Order of two Bloch levels at k = (1/2, 1/2, 0) in a base-centred orthorhombic lattice with space group Cmm2

A particle in the infinite continuum has H = −∇² + V, with

V = 0.6 C₁ − 0.5 C₂ − 1.5 C₃
C₁ = cos z
C₂ = sin z
C₃ = cos x cos y sin z

The coordinates are the phases bᵢ·r of the conventional cell's reciprocal basis, so ∇² = ∂x² + 1.5∂y² + 2∂z², with energies in units of ħ²b₁²/2m. Reciprocal vectors G = (h, j, l) have integer entries with h + j even, and |G|² = h² + 1.5j² + 2l².

At Bloch vector k = (1/2, 1/2, 0), sector A is even under (x, y, z) → (−x, −y, z). Sector B is odd under (−x, −y, z). Bound their lowest levels, E_A and E_B, and Δ = E_B − E_A.

Bounds are rounded outwards (lower ones down, upper ones up), and each term in a sum's upper bound is rounded up. Percentages, and bounds on Δ for this V, come from the printed numbers.

Term by term V ≥ −(0.6×1 + 0.5×1 + 1.5×1) = −2.6, and subdividing the cell proves V ≥ v = −2.09.

Sector A has symmetrized waves of kinetic energy 0.625, 2.625, 2.625, …, of which six are needed.

function | kinetic energy t | mean square
f₁ = cos(x/2 + y/2) | 0.625 | 1/2
f₂ = cos(x/2 + y/2) cos z | 2.625 | 1/4
f₃ = cos(x/2 + y/2) sin z | 2.625 | 1/4
f₄ = cos(3x/2 − y/2) sin z | 4.625 | 1/4
f₅ = cos(x/2 − 3y/2) sin z | 5.625 | 1/4
f₆ = cos(3x/2 + 3y/2) sin z | 7.625 | 1/4

C₁f₁ = f₂
C₂f₁ = f₃
C₃f₁ = (1/4) f₃ + (1/4) f₄ + (1/4) f₅ + (1/4) f₆
Vf₁ = 0.6 f₂ − 0.875 f₃ − 0.375 f₄ − 0.375 f₅ − 0.375 f₆

So f₁ has energy θ = 0.625, and squared couplings (after normalization) w₂ = 0.6²/2 = 0.18, w₃ = 0.875²/2 = 0.3828125, w₄ = 0.375²/2 = 0.0703125, w₅ = 0.375²/2 = 0.0703125 and w₆ = 0.375²/2 = 0.0703125. Orthogonal to f₁, H ≥ t + v ≥ 2.625 − 2.09 = 0.535. By the Schur complement, any E below 0.535 with Σ w/(t + v − E) ≤ θ − E is a lower bound. At E = −0.2 the sum is 0.5628125/0.735 + 0.0703125/2.735 + 0.0703125/3.735 + 0.0703125/5.735 ≤ 0.766 + 0.026 + 0.019 + 0.013 = 0.824, and θ − E = 0.825, so E_A ≥ −0.2. Temple's inequality gives nothing from f₁, since 0.535, the bound on the sector's second level, doesn't exceed θ. V averages 0 in f₃, so f₁ + u f₃ has energy (0.625 − 0.875 u + 1.3125 u²)/(1 + 0.5 u²), and u = 0.4 gives E_A ≤ 0.45.

Sector B starts at t = 0.625, 2.625, 2.625, …, of which six are needed.

function | t | mean square
g₁ = sin(x/2 + y/2) | 0.625 | 1/2
g₂ = sin(x/2 + y/2) sin z | 2.625 | 1/4
g₃ = sin(x/2 + y/2) cos z | 2.625 | 1/4
g₄ = sin(3x/2 − y/2) sin z | 4.625 | 1/4
g₅ = sin(x/2 − 3y/2) sin z | 5.625 | 1/4
g₆ = sin(3x/2 + 3y/2) sin z | 7.625 | 1/4

C₁g₁ = g₃
C₂g₁ = g₂
C₃g₁ = −(1/4) g₂ + (1/4) g₄ − (1/4) g₅ + (1/4) g₆
Vg₁ = −0.125 g₂ + 0.6 g₃ − 0.375 g₄ + 0.375 g₅ − 0.375 g₆

Here θ = 0.625, and w₂ = 0.125²/2 = 0.0078125, w₃ = 0.6²/2 = 0.18, w₄ = 0.375²/2 = 0.0703125, w₅ = 0.375²/2 = 0.0703125 and w₆ = 0.375²/2 = 0.0703125. E must stay below 2.625 − 2.09 = 0.535. At E = 0.11 the sum is 0.1878125/0.425 + 0.0703125/2.425 + 0.0703125/3.425 + 0.0703125/5.425 ≤ 0.442 + 0.029 + 0.021 + 0.013 = 0.505, and θ − E = 0.515, so E_B ≥ 0.11. Temple fails, as 0.535 ≤ θ. V averages 0 in g₃, so g₁ + u g₃ has energy (0.625 + 0.6 u + 1.3125 u²)/(1 + 0.5 u²), and u = −0.29 gives E_B ≤ 0.54.

So far −0.34 ≤ Δ ≤ 0.74, which leaves the order open. Now let P project on a sector's n functions of least kinetic energy, listed above or not. Ritz's upper bound ignores the rest. Schur's lower bound keeps the couplings to them, but lowers V to −2.09 among them. Aronszajn's lowers W = V + 2.09 ≥ 0 to WP(PWP)⁻¹PW, and also bounds the second level, which Temple's inequality needs.

sector | n | Ritz (upper) | Schur | Aronszajn | Temple | (upper − best lower)/splitting | time
A | 1 | 0.63 | −0.20 | −0.06 | no bound | 404% | 5 ms
A | 4 | 0.373 | 0.295 | 0.302 | 0.156 | 42% | 5 ms
A | 10 | 0.340 | 0.318 | 0.319 | 0.276 | 12% | 4 ms
A | 28 | 0.32416 | 0.32354 | 0.32356 | 0.32049 | 0.35% | 6 ms
A | 63 | 0.3236418 | 0.3236363 | 0.3236363 | 0.3235800 | 0.0032% | 12 ms
A | 153 | 0.32363676 | 0.32363675 | 0.32363675 | 0.32363670 | 5.8×10⁻⁶% | 39 ms
B | 1 | 0.63 | 0.11 | 0.17 | no bound | 269% | 4 ms
B | 4 | 0.536 | 0.465 | 0.468 | 0.316 | 40% | 4 ms
B | 10 | 0.506 | 0.490 | 0.490 | 0.459 | 9.4% | 4 ms
B | 28 | 0.49485 | 0.49453 | 0.49454 | 0.49276 | 0.18% | 6 ms
B | 63 | 0.4945873 | 0.4945840 | 0.4945840 | 0.4945483 | 0.0019% | 13 ms

Hence 0.17094724 ≤ Δ ≤ 0.17095055, and A is lower. Among all the levels at this k (uncertified), E_A is band 1 and E_B is band 2.

First-order perturbation theory gives Δ = 0, missing the splitting. Second order gives 0.625 − 0.5628125/2 − 0.0703125/4 − 0.0703125/5 − 0.0703125/7 ≈ 0.3019 for A, which is provably too low, by about 13% of |Δ|. For B it gives 0.625 − 0.1878125/2 − 0.0703125/4 − 0.0703125/5 − 0.0703125/7 ≈ 0.4894, which is provably too low, by about 3.0% of |Δ|.

With λV in place of V, the two unrounded second-order sums predict Δ ≈ 0.1875 λ².

λ | predicted | certified Δ
−1 | 0.188 | [0.170, 0.171]
0.25 | 0.0117 | [0.0116, 0.0117]
0.5 | 0.0469 | [0.0456, 0.0457]
1 | 0.188 | [0.170, 0.171]
2 | 0.750 | [0.574, 0.575]
4 | 3.00 | [1.65, 1.66]